Positive kernels for the spin-1 chain with Heisenberg couplings 1/r² and short-range Heisenberg bonds

Each site n ∈ ℤ has a spin Sₙ of length 1 (ħ = 1), and

H = Σₙ Σᵣ J(r) Sₙ·Sₙ₊ᵣ + Σₙ [−1.5 Sₙ·Sₙ₊₁],

with J(r) = 1/r² for every r ≥ 1. Bound the ground-state energy per site, e, with no cut-off on the range.

Bounds are rounded outwards (lower ones down, upper ones up), and each term of a lower bound, such as the self-energy, is rounded down. Gaps and percentages come from the printed numbers.

For a block of ℓ adjacent spins with total spin T, let Q(ℓ) = T² ≥ 0. Summed over positions, it holds each pair at distance r < ℓ with weight 2(ℓ − r), and each Sₙ² with weight ℓ. Since J = 1, 1/4, 1/9, 1/16, 1/25, 1/36, … is convex, the numbers a(ℓ) = [J(ℓ − 1) − 2J(ℓ) + J(ℓ + 1)]/2 are positive: a(4) = 47/3600, a(5) = 37/7200, a(6) ≈ 0.00243, a(7) ≈ 0.00129, …. Per site, the sum of a(ℓ)Q(ℓ) over ℓ ≥ 4 is ½G(0) Sₙ² + Σᵣ G(r) Sₙ·Sₙ₊ᵣ, where G equals J for r ≥ 3 and continues inwards along a straight line, G(2) = 23/144, G(1) = 5/24 and G(0) = 37/144. G is called a positive kernel because this operator is nonnegative.

Taking that operator out of H leaves J − G = 19/24 at r = 1 and 13/144 at r = 2, the short-range terms, and the self-energy −(37/288) Sₙ² = −37/144. Apart from that constant, this is the sum of the translates of

K = −(17/48) (S₁·S₂ + S₂·S₃) + (13/144) S₁·S₃,

and so at least K's lowest level per site. The sectors of K begin at 89/144 ≈ 0.618 for total spin 0 (1 multiplet), −13/72 ≈ −0.181 for 1 (3), −4/9 for 2 (2) and −89/144 ≈ −0.6181 for 3 (1). So e ≥ −0.6181 − 0.257 = −0.8751.

A matrix-product state of bond dimension 24, with blocks of over 49 spins bounded piecewise by Cauchy–Schwarz, gives e ≤ −0.548. It has ⟨Q(4)⟩ = 8.02, ⟨Q(5)⟩ = 6.54, ⟨Q(6)⟩ = 4.75, ⟨Q(7)⟩ = 4.10 and ⟨Q(12)⟩ = 6.87. Its Σ a(ℓ)⟨Q(ℓ)⟩ over 4 ≤ ℓ ≤ 49 is 0.17, which is 52% of the gap from −0.548 down to −0.8751.

Using only blocks with ℓ ≥ 6 gives G(0), …, G(4) ≈ 0.10111, 0.0889, 0.0767, 0.0644, 0.0522, so J − G ≈ 0.9111, 0.1733, 0.0467, 0.0103. Sharing each remaining term unevenly among its copies on five spins gives

K = −0.08 S₁·S₂ − 0.22 S₂·S₃ − 0.2089 S₃·S₄ − 0.08 S₄·S₅ + 0.04 S₁·S₃ + 0.0933 S₂·S₄ + 0.04 S₃·S₅ + 0.02335 S₁·S₄ + 0.02335 S₂·S₅ + 0.0103 S₁·S₅.

The lowest sectors of K begin at −0.473 for total spin 0, −0.51181 for 1, −0.510 for 2 and −0.482 for 3. So e ≥ −0.5119 − 0.1012 (self-energy) − 0.0003 (rounding of the couplings) = −0.6134.

Below, couplings that fit in a cluster are bounded by minimizing over density matrices with equal left and right marginals. The longer ones are each set to their least value, −2 J(r), or absorbed in a kernel that equals J at those distances. It is the straight line, or an optimized one that may hold any squares of weighted sums of 25 adjacent spins. A gap is the distance to −0.548 as a fraction of |e| ≈ 0.548.

spins | ΣJ beyond the cluster | bond by bond | gap | straight line | gap | optimized | gap | its time
3 | 0.39 | −1.290 | 135% | −0.87501 | 60% | −0.645 | 18% | 0.08 s
4 | 0.28 | −1.193 | 118% | −0.649 | 18% | −0.613 | 12% | 0.1 s
5 | 0.22 | −1.102 | 101% | −0.611 | 11% | −0.598 | 9.1% | 0.2 s
6 | 0.18 | −1.004 | 83% | −0.611 | 11% | −0.598 | 9.1% | 0.2 s
7 | 0.15 | −0.931 | 70% | −0.604 | 10% | −0.594 | 8.4% | 4 s

Altogether −0.594 ≤ e ≤ −0.548. The lower bound comes from the table's optimized entry for seven spins, by a separate certificate that is not printed. On seven spins the optimized kernel leaves a gap of 0.046, 8.3 times smaller than the 0.383 from bounding far bonds one by one. The kernels there, and the uncertified means of Sₙ·Sₙ₊ᵣ, are:

r | J | straight-line G | optimized G | mean with the optimized G | in the trial state
0 | – | 0.054 | 0.070 | – | –
1 | 1.0 | 0.049 | 0.068 | 0.634 | 0.607
2 | 0.25 | 0.044 | 0.062 | −0.350 | −0.366
3 | 0.11 | 0.040 | 0.054 | −1.283 | −1.079
4 | 0.063 | 0.035 | 0.045 | −1.283 | −0.902
5 | 0.040 | 0.030 | 0.036 | −0.350 | −0.155
6 | 0.028 | 0.025 | 0.028 | 0.634 | 0.565